Ground-state bootstrap of coupled anharmonic modes

On the whole of ℝ², with ħ = 1, H = ½(p_x² + p_y²) + V and
  V = 0.1x⁴ + 2y² + y⁴ − 0.25x²y².
Bound the ground energy E₀ on both sides.

Bounds, including derived ones, are rounded outwards (lower ones down, upper ones up). Widths and growth factors come from the printed numbers, and keep two significant digits.

The ground state is invariant under y → −y and x → −x. The partial derivatives of V are
  V_x = 0.4x³ − 0.5xy²
  V_y = −0.5x²y + 4y³ + 4y
Stationarity, ⟨[H, O]⟩ = 0, gives
  O = xp_x: ⟨p_x²⟩ = 0.4⟨x⁴⟩ − 0.5⟨x²y²⟩
  O = yp_y: ⟨p_y²⟩ = −0.5⟨x²y²⟩ + 4⟨y⁴⟩ + 4⟨y²⟩
So E₀ = ⟨ε⟩, with ε = 0.3x⁴ − 0.75x²y² + 3y⁴ + 4y².

Every state has ⟨O†O⟩ ≥ 0, and the ground state also has ⟨O†[H, O]⟩ ≥ 0, as O cannot lower its energy. For O = ∂_x + W, with a polynomial W, these are ⟨P⟩ ≥ 0 and ⟨N⟩ ≥ 0, where
  P = xV_x + W² − W_x, N = ½V_xx − 2WV_x + 0.5|∇W|², and likewise in the other variables.

From below:
  O = ∂_x + 0.5x: P₁ = 0.4x⁴ − 0.5x²y² + 0.25x² − 0.5
  O = ∂_y + 2.1y: P₂ = −0.5x²y² + 4y⁴ + 8.41y² − 2.1
  ε − 0.5P₁ − 0.5P₂ = 0.1x⁴ − 0.25x²y² + y⁴ − 0.125x² − 0.205y² + 1.3
This equals 1.215 + vᵀGv, where the positive pivots of G's Gaussian elimination show that it is a sum of squares:
  v = (y², x², 1), G = [1, −0.125, −0.1025; −0.125, 0.1, −0.0625; −0.1025, −0.0625, 0.085], pivots ≈ 1.0, 0.084, 0.0073
Hence E₀ ≥ 1.215.

From above:
  O = ∂_x + 1.3x: N₃ = −1.04x⁴ + 1.3x²y² + 0.6x² − 0.25y² + 0.845
  O = ∂_y + 2.6y: N₄ = 2.6x²y² − 20.8y⁴ − 0.25x² − 14.8y² + 5.38
  −ε − 0.38N₃ − 0.23N₄ = 0.0952x⁴ − 0.342x²y² + 1.784y⁴ − 0.1705x² − 0.501y² − 1.5585
This equals −1.76 + vᵀGv:
  v = (y², x², 1), G = [1.784, −0.171, −0.2505; −0.171, 0.0952, −0.08525; −0.2505, −0.08525, 0.2015], pivots ≈ 1.8, 0.079, 0.015
Hence E₀ ≤ 1.76.

Give weight 1 to x and y and weight 2 to each momentum. Both conditions, for all O up to a total weight, and stationarity, for products of two such O, form a semidefinite program in the moments. Its least and greatest ⟨H⟩ bound E₀, and its duals are checked exactly. The width between the bounds is relative to the zero-point energy, E₀ − min V ≈ 1.42.

constraints | free moments | lower | upper | width | seconds
⟨V⟩ with position moments only | 5 | −0.0001 | none | — | 0.02
weight 2, without ⟨O†[H, O]⟩ ≥ 0 | 5 | 1.22 | none | — | 0.02
weight 2 (8 operators) | 5 | 1.22 | 1.75 | 0.37 | 0.04
weight 3 (16 operators) | 10 | 1.4175 | 1.439 | 0.015 | 0.05
weight 4 (30 operators) | 16 | 1.419218 | 1.41957 | 2.5×10⁻⁴ | 0.1
weight 5 (50 operators) | 25 | 1.41922932 | 1.41922993 | 4.3×10⁻⁷ | 0.3
weight 6 (80 operators) | 35 | 1.41922935 | 1.41922936 | 7.0×10⁻⁹ | 1

Trial states give E₀ ≤ 1.41975 (Hartree product) and E₀ ≤ 1.41922936 (44 oscillator states a variable). The bootstrap's upper bound passes the first at weight 4.

With constraints left out at weight 4, each bound's distance from the opposite end of the best interval, [1.41922935, 1.41922936], grows by the factor in brackets:

restriction | lower | upper
momenta appear in no product | 1.4151 (×360) | 1.75 (×970)
no O above weight 2 mixes variables | 1.41854 (×61) | 1.4230 (×11)
⟨O†O⟩ only without momenta | 1.05 (×33000) | 1.454 (×100)
⟨O†[H, O]⟩ ≥ 0 only to weight 3, stationarity kept | 1.4175 (×150) | 1.439 (×58)
no O of weight 4 acts on y | 1.41883 (×35) | 1.4274 (×24)

The same constraints bound other means. The further columns are uncertified.

mean of | certified at weight 4 | a loose optimum at weight 2, without ⟨O†[H, O]⟩ ≥ 0 | Hartree product state
x² | [0.6554, 0.6584] | 0.9658 | 0.66
y² | [0.20465, 0.20474] | 0.24 | 0.20
x²y² | [0.13831, 0.13905] | 0.23 | 0.13
x⁴ | [1.15301, 1.15390] | 0.9328 | 1.15
p_x² | [0.39182, 0.39220] | 0.26 | 0.39

The loose optimum has ⟨x⁴⟩/⟨x²⟩² = 1.00, as if |x| took a single value, while the true ratio is in [2.659, 2.687]. The covariance of x² and y² is in [0.0035, 0.0050], so they are correlated. O = x − 0.04x³ + 0.01xy² has zero mean, ⟨O[H, O]⟩ ≤ 0.4316 and ⟨O²⟩ ≥ 0.5706, so E₁ − E₀ ≤ 0.757 (diagonalization gives 0.752).